Ground state of a quantum graph with one independent loop and five Dirichlet ends

The wires are AB, AC, BD, CH, DE, DF, FG, GH, GI, AO, BO, CO, FO, HO of length 1. On each, the Hamiltonian is −d²/dx². At an end marked O, ψ = 0. At the vertices A to I, ψ is continuous and its outgoing slopes add up to zero. Bound the lowest level λ₁.

Bounds are rounded outwards (lower ones down, upper ones up), and the tabulated energies are rounded up. Gaps come from the printed bounds.

The total length is 14, and cutting DE or GI would isolate a part from O, so rearrangement onto an interval with one free end gives λ₁ ≥ π²/784 ≥ 0.0125.

The torsion function w solves −w″ = 1. Its vertex values, named after the vertices, obey Σ(own − neighbour's)/ℓ = Σℓ/2, summed over a vertex's wires, of lengths ℓ:

6A − 2B − 2C = 3
−2A + 6B − 2D = 3
−2A + 6C − 2H = 3
−2B + 6D − 2E − 2F = 3
−2D + 2E = 1
−2D + 6F − 2G = 3
−2F + 6G − 2H − 2I = 3
−2C − 2G + 6H = 3
−2G + 2I = 1

So (A, B, C, D, E, F, G, H, I) = (27, 33, 27, 51, 58, 41, 51, 33, 58)/14.

wire | ℓ | w, with x from the first end | maximum | ∫w | ∫w²
AB | 1 | 27/14 + 13x/14 − x²/2 | 2.360 at x = 13/14 | 2.226 | 4.973
AC | 1 | 27/14 + x/2 − x²/2 | 2.054 at x = 1/2 | 2.012 | 4.049
BD | 1 | 33/14 + 25x/14 − x²/2 | 51/14 at D | 37/12 | 9.646
CH | 1 | 27/14 + 13x/14 − x²/2 | 2.360 at x = 13/14 | 2.226 | 4.973
DE | 1 | 51/14 + x − x²/2 | 29/7 at E | 167/42 | 15.832
DF | 1 | 51/14 − 3x/14 − x²/2 | 51/14 at D | 3.369 | 11.394
FG | 1 | 41/14 + 17x/14 − x²/2 | 51/14 at G | 3.369 | 11.394
GH | 1 | 51/14 − 11x/14 − x²/2 | 51/14 at G | 37/12 | 9.646
GI | 1 | 51/14 + x − x²/2 | 29/7 at I | 167/42 | 15.832
AO | 1 | 27/14 − 10x/7 − x²/2 | 27/14 at A | 22/21 | 1.409
BO | 1 | 33/14 − 13x/7 − x²/2 | 33/14 at B | 53/42 | 2.057
CO | 1 | 27/14 − 10x/7 − x²/2 | 27/14 at C | 22/21 | 1.409
FO | 1 | 41/14 − 17x/7 − x²/2 | 41/14 at F | 65/42 | 3.111
HO | 1 | 33/14 − 13x/7 − x²/2 | 33/14 at H | 53/42 | 2.057

For a positive function, the least value of −w″/w is a lower bound (Barta), so λ₁ ≥ 1/max w ≥ 0.2413. As a trial state, w gives λ₁ ≤ ∫w/∫w² ≈ 33.488/97.782, at most 0.3425.

Grounding one more vertex (ψ = 0 there) gives a lowest level of at most λ₂. The new torsion function peaks at 3.810 for A, 3.664 for B, 3.810 for C, 3.146 for D, 29/8 for E, 37/16 for F, 3.146 for G, 3.664 for H and 29/8 for I. With F grounded it has A = 25/16, B = 13/8, C = 25/16, D = 29/16, E = 37/16, G = 29/16, H = 13/8, I = 37/16 and peaks at E and at I, so Barta gives λ₂ ≥ 0.432.

With more digits, the energy of w is 33.4881/97.7825 ≈ 0.342475, and its variance is 14/97.7825 − 0.342475² ≈ 0.025886. Temple's bound is 0.342475 − 0.025886/(0.432 − 0.342475), so λ₁ ≥ 0.0533, no better than Barta's 0.2413. Each further step solves −v″ = w and replaces w by v. The table gives its energy and variance, and Temple's bound both with λ₂ ≥ 0.432 and with λ₂ ≥ 0.671, which an exact count of levels proves.

step | upper | variance | lower, with 0.432 | with 0.671 | smaller gap/upper | time so far
1 | 0.34248 | 0.025886 | 0.0533 | 0.2636 | 23% | <1 ms
2 | 0.3297 | 0.000891 | 0.3209 | 0.3270 | 0.82% | 2 ms
3 | 0.32865 | 7.7×10⁻⁵ | 0.32790 | 0.32842 | 0.070% | 4 ms
4 | 0.3285566 | 6.78×10⁻⁶ | 0.328491 | 0.328536 | 0.0063% | 6 ms